A one-dimensional mixture of two Bose gases and two Fermi gases with contact repulsion

Spinless particles fill an infinite line, with ħ = 1, total density 1 and pair potentials λc δ(x − x′). We bound the ground-state energy per particle, E, at λ = 0.05, 0.1, 0.5 and 2.

Species | Density | Mass | c with A | c with B | c with C | c with D
A (boson) | 0.3 | 1 | 6 | 2 | 1 | 4
B (boson) | 0.1 | 5 | 2 | 4 | 3 | 2
C (fermion) | 0.1 | 1 | 1 | 3 | – | 4
D (fermion) | 0.5 | 2 | 4 | 2 | 4 | –

Bounds on E and e(γ) are rounded outwards (lower ones down, upper ones up). Gaps come from the printed numbers.

A Lieb–Liniger gas of density n, inverse mass μ and coupling g has the energy density μn³e(γ)/2, with γ = g/(μn). Here e rises from γ at weak coupling to π²/3, and is enclosed from its integral equation, at the unrounded γ. The lowest state of any symmetry is bosonic, so this is a lower bound for any set of species that share μ and g. Split H into such pieces, where the μ's of those that hold a species add to at most its 1/mass, and the g's of those that hold a pair to at most its λc. The pieces' energies add to a lower bound. Like fermions never meet, so their coupling counts as ∞.

λ | Piece | n | μ | g | γ | e(γ) ≥ | Energy
0.05 | ABCD | 1 | 0.022 | 0.05 | 2.27 | 1.141 | 0.01255
0.05 | ABD | 0.9 | 0.018 | 0.05 | 3.09 | 1.374 | 0.00901
0.05 | AD | 0.8 | 0.029 | 0.1 | 4.31 | 1.646 | 0.01222
0.05 | BC | 0.2 | 0.16 | 0.1 | 3.13 | 1.384 | 0.00089
0.05 | CD | 0.6 | 0.018 | 0.15 | 13.9 | 2.526 | 0.00491
0.05 | A | 0.3 | 0.931 | 0.1 | 0.358 | 0.2753 | 0.00346
0.05 | C | 0.1 | 0.8 | ∞ | ∞ | 3.289 | 0.00132
0.05 | D | 0.5 | 0.413 | ∞ | ∞ | 3.289 | 0.08490
So E ≥ 0.1292.
0.1 | ABCD | 1 | 0.043 | 0.1 | 2.33 | 1.158 | 0.0249
0.1 | ABD | 0.9 | 0.036 | 0.1 | 3.09 | 1.374 | 0.0180
0.1 | AD | 0.8 | 0.058 | 0.2 | 4.31 | 1.646 | 0.0244
0.1 | BC | 0.2 | 0.121 | 0.2 | 8.26 | 2.171 | 0.0011
0.1 | CD | 0.6 | 0.036 | 0.3 | 13.9 | 2.526 | 0.0098
0.1 | A | 0.3 | 0.863 | 0.2 | 0.772 | 0.5224 | 0.0061
0.1 | C | 0.1 | 0.8 | ∞ | ∞ | 3.289 | 0.0013
0.1 | D | 0.5 | 0.327 | ∞ | ∞ | 3.289 | 0.0672
So E ≥ 0.152.
0.5 | ABCD | 1 | 0.11 | 0.5 | 4.55 | 1.689 | 0.0929
0.5 | ABD | 0.9 | 0.085 | 0.5 | 6.54 | 1.987 | 0.0616
0.5 | AD | 0.8 | 0.21 | 1 | 5.95 | 1.912 | 0.1028
0.5 | CD | 0.6 | 0.091 | 1.5 | 27.5 | 2.860 | 0.0281
0.5 | A | 0.3 | 0.595 | 1 | 5.60 | 1.862 | 0.0150
0.5 | B | 0.1 | 0.005 | 1 | 2000 | 3.283 | 8×10⁻⁶
0.5 | C | 0.1 | 0.799 | ∞ | ∞ | 3.289 | 0.0013
0.5 | D | 0.5 | 0.004 | ∞ | ∞ | 3.289 | 0.0008
So E ≥ 0.302. Unused coupling: BC 1.
2 | ABCD | 1 | 0.166 | 2 | 12.0 | 2.437 | 0.2023
2 | ABD | 0.9 | 0.034 | 0.73 | 23.9 | 2.803 | 0.0347
2 | AD | 0.8 | 0.3 | 5.27 | 22.0 | 2.767 | 0.2125
2 | A | 0.3 | 0.5 | 4 | 26.7 | 2.849 | 0.0192
2 | C | 0.1 | 0.834 | ∞ | ∞ | 3.289 | 0.0014
So E ≥ 0.470. Unused coupling: AB 1.27, BB 5.27, BC 4, BD 1.27, CD 6.

From above, a group of species shares one Lieb–Liniger wavefunction, with μ averaged over its particles and g over its pairs. Groups that overlap are independent, and add the mean field λc n n′ for each two of their species. Separate domains divide the line; n is then the density inside one, and its energy is weighted by its share.

λ | Group | Domain (share) | n | μ | g | γ | e(γ) ≤ | Energy
0.05 | A | 1 (1) | 0.3 | 1 | 0.3 | 1.00 | 0.6393 | 0.00863
0.05 | B | 1 (1) | 0.1 | 0.2 | 0.2 | 10.0 | 2.311 | 0.00023
0.05 | C | 1 (1) | 0.1 | 1 | ∞ | ∞ | 3.290 | 0.00165
0.05 | D | 1 (1) | 0.5 | 0.5 | ∞ | ∞ | 3.290 | 0.10281
Mean field adds 0.05100, so E ≤ 0.1644.
0.1 | A | 1 (1) | 0.3 | 1 | 0.6 | 2.00 | 1.051 | 0.0142
0.1 | B | 1 (1) | 0.1 | 0.2 | 0.4 | 20.0 | 2.725 | 0.0003
0.1 | C | 1 (1) | 0.1 | 1 | ∞ | ∞ | 3.290 | 0.0016
0.1 | D | 1 (1) | 0.5 | 0.5 | ∞ | ∞ | 3.290 | 0.1028
Mean field adds 0.1020, so E ≤ 0.221.
0.5 | A | 1 (0.35) | 6/7 | 1 | 3 | 3.50 | 1.476 | 0.1627
0.5 | C | 1 (0.35) | 2/7 | 1 | ∞ | ∞ | 3.290 | 0.0134
0.5 | B | 2 (0.65) | 2/13 | 0.2 | 2 | 65.0 | 3.097 | 0.0007
0.5 | D | 2 (0.65) | 10/13 | 0.5 | ∞ | ∞ | 3.290 | 0.2433
Mean field adds 0.1198, so E ≤ 0.540.
2 | A | 1 (0.4) | 0.75 | 1 | 12 | 16.0 | 2.609 | 0.2201
2 | C | 1 (0.4) | 0.25 | 1 | ∞ | ∞ | 3.290 | 0.0103
2 | B | 2 (0.07) | 10/7 | 0.2 | 8 | 28.0 | 2.869 | 0.0586
2 | D | 3 (0.53) | 50/53 | 0.5 | ∞ | ∞ | 3.290 | 0.3660
Mean field adds 0.1500, so E ≤ 0.805.

Method | λ = 0.05 | λ = 0.1 | λ = 0.5 | λ = 2
E ≥, pieces of one species (0.03 s per λ) | 0.1133 | 0.118 | 0.135 | 0.145
E ≥, pieces of up to two species (0.1 s) | 0.1247 | 0.144 | 0.263 | 0.393
E ≥, pieces of up to three species (0.1 s) | 0.1287 | 0.151 | 0.301 | 0.468
E ≥, pieces of up to four species (0.2 s) | 0.1292 | 0.152 | 0.302 | 0.470
E ≤, all independent | 0.1644 | 0.221 | 0.646 | 2.186
E ≤, one group | 1.1022 | 1.103 | 1.103 | 1.103
E ≤, all apart | 0.4007 | 0.480 | 0.738 | 0.928
E ≤, best grouping | 0.1644 | 0.221 | 0.540 | 0.805
best gap/upper bound | 21% | 31% | 44% | 42%